A particle in a polyiamond of 23 triangles

·· ·· ·· ▲A ▼B ▲C ·· ··
▲D ▼E ▲F ▼G ▲H ▼I ▲J ··
▼K ▲L ▼M ▲N ▼O ▲P ▼Q ▲R
·· ▼S ·· ▼T ▲U ▼V ·· ▼W

These equilateral triangles of side 1 are joined along their common edges. Bound the lowest eigenvalue λ₁ of the continuum −∇² with hard walls. Where is the particle?

Bounds are rounded outwards (lower ones down, upper ones up), and the tabulated levels μ are rounded down. Gaps come from the printed bounds.

The area is 23√3/4, so Faber–Krahn gives λ₁ ≥ 1.824. Along the three lattice directions, chord lengths ℓ are at most (4, 4, 3) in F, G, I, J, M and Q; (4, 3, 3) in H, N, O and P; (4, 4, 2) in B and L. Each chord costs at least π²/ℓ², |∇ψ|² is 2/3 of the three squared derivatives' sum, and no triangle, listed or not, has a smaller Σ1/ℓ² than the first, so λ₁ ≥ (2π²/3)(1/16 + 1/16 + 1/9) ≥ 1.553.

Crouzeix–Raviart functions are linear on each triangle and match only at edge midpoints. Their lowest level μ obeys μu = 16u − 4s, where s sums u over the other edges of an edge's two triangles. By Collatz–Wielandt, the largest s/u for any positive u on the 27 inner edges bounds μ from below:

edge | u | s | s/u ≤
AB | 13 | 32 + 11 = 43 | 3.308
AG | 32 | 13 + 46 + 52 = 111 | 3.469
BC | 11 | 13 + 24 = 37 | 3.364
CI | 24 | 11 + 46 + 27 = 84 | 3.500
DE | 12 | 9 + 30 = 39 | 3.250
DK | 9 | 12 + 18 = 30 | 3.334
EF | 30 | 12 + 46 + 47 = 105 | 3.500
FG | 46 | 32 + 30 + 47 + 52 = 161 | 3.500
FM | 47 | 30 + 46 + 38 + 50 = 164 | 3.490
GH | 52 | 32 + 46 + 46 + 58 = 182 | 3.500
HI | 46 | 24 + 52 + 58 + 27 = 161 | 3.500
HO | 58 | 52 + 46 + 55 + 50 = 203 | 3.500
IJ | 27 | 24 + 46 + 23 = 93 | 3.445
JQ | 23 | 27 + 34 + 18 = 79 | 3.435
KL | 18 | 9 + 38 + 16 = 63 | 3.500
LM | 38 | 47 + 18 + 16 + 50 = 131 | 3.448
LS | 16 | 18 + 38 = 56 | 3.500
MN | 50 | 47 + 38 + 55 + 34 = 174 | 3.480
NO | 55 | 58 + 50 + 34 + 50 = 192 | 3.491
NT | 34 | 50 + 55 + 14 = 119 | 3.500
OP | 50 | 58 + 55 + 34 + 28 = 175 | 3.500
PQ | 34 | 23 + 50 + 28 + 18 = 119 | 3.500
PV | 28 | 50 + 34 + 12 = 96 | 3.429
QR | 18 | 23 + 34 + 6 = 63 | 3.500
RW | 6 | 18 | 3.000
TU | 14 | 34 + 12 = 46 | 3.286
UV | 12 | 28 + 14 = 42 | 3.500

So μ ≥ 16 − 4×7/2 = 2, from CI, EF, FG, GH, HI, HO, KL, LS, NT, OP, PQ, QR and UV. Liu's bound 1/λ₁ ≤ 1/μ + (0.1893h)² allows for what such functions miss on triangles of side h. With h = 1 it gives λ₁ ≥ 1.866. From above, take a continuous piecewise linear ψ with these values on the lattice with h = 1/2, where dots lie on the wall:

                 ·   ·   ·
               ·   5   5   ·
     ·   ·   ·   9  12   8   ·
   ·   4   7  13  17  16   9   ·
 ·   3   8  13  18  20  16   8   ·
   ·   4   8  13  18  17  10   4   ·
     ·   2   ·   9  12   9   ·   1   ·
       ·   ·   ·   5   5   ·   ·   ·
         ·       ·   ·   ·       ·

With Σψ² = 3824 and Σψψ′ = 9748 over neighbouring pairs, λ₁ ≤ 32(11472 − 9748)/(11472 + 9748) ≤ 2.600. On finer meshes, the same two methods give:

h | edges | μ | lower | upper | gap/upper | time
1/2 | 123 | 2.257 | 2.212 | 2.589 | 15% | 8 ms
1/4 | 522 | 2.3356 | 2.323 | 2.455 | 5.4% | 10 ms
1/8 | 2148 | 2.3664 | 2.363 | 2.412 | 2.0% | 30 ms
1/16 | 8712 | 2.378 | 2.377 | 2.397 | 0.83% | 0.3 s (also bounding λ₂ to λ₅)

Given λ₂ ≥ 5.07 from the last mesh, Lehmann–Goerisch with 1917 quartic functions narrows this to 2.386855 ≤ λ₁ ≤ 2.386930.

From the largest down, the probabilities in the best trial state, and in brackets those of the Crouzeix–Raviart eigenvector at h = 1 (both uncertified), are O 16.5% (14.8%), H 16.0% (13.7%), N 10.1% (10.9%), G 9.5% (9.7%), M 7.9% (9.9%), P 7.6% (7.3%), F 7.3% (8.5%), I 6.7% (5.7%), Q 3.3% (3.2%), J 2.4% (2.0%), T 1.9% (2.2%), A 1.7% (1.9%) and the other eleven together 9.1% (10.2%).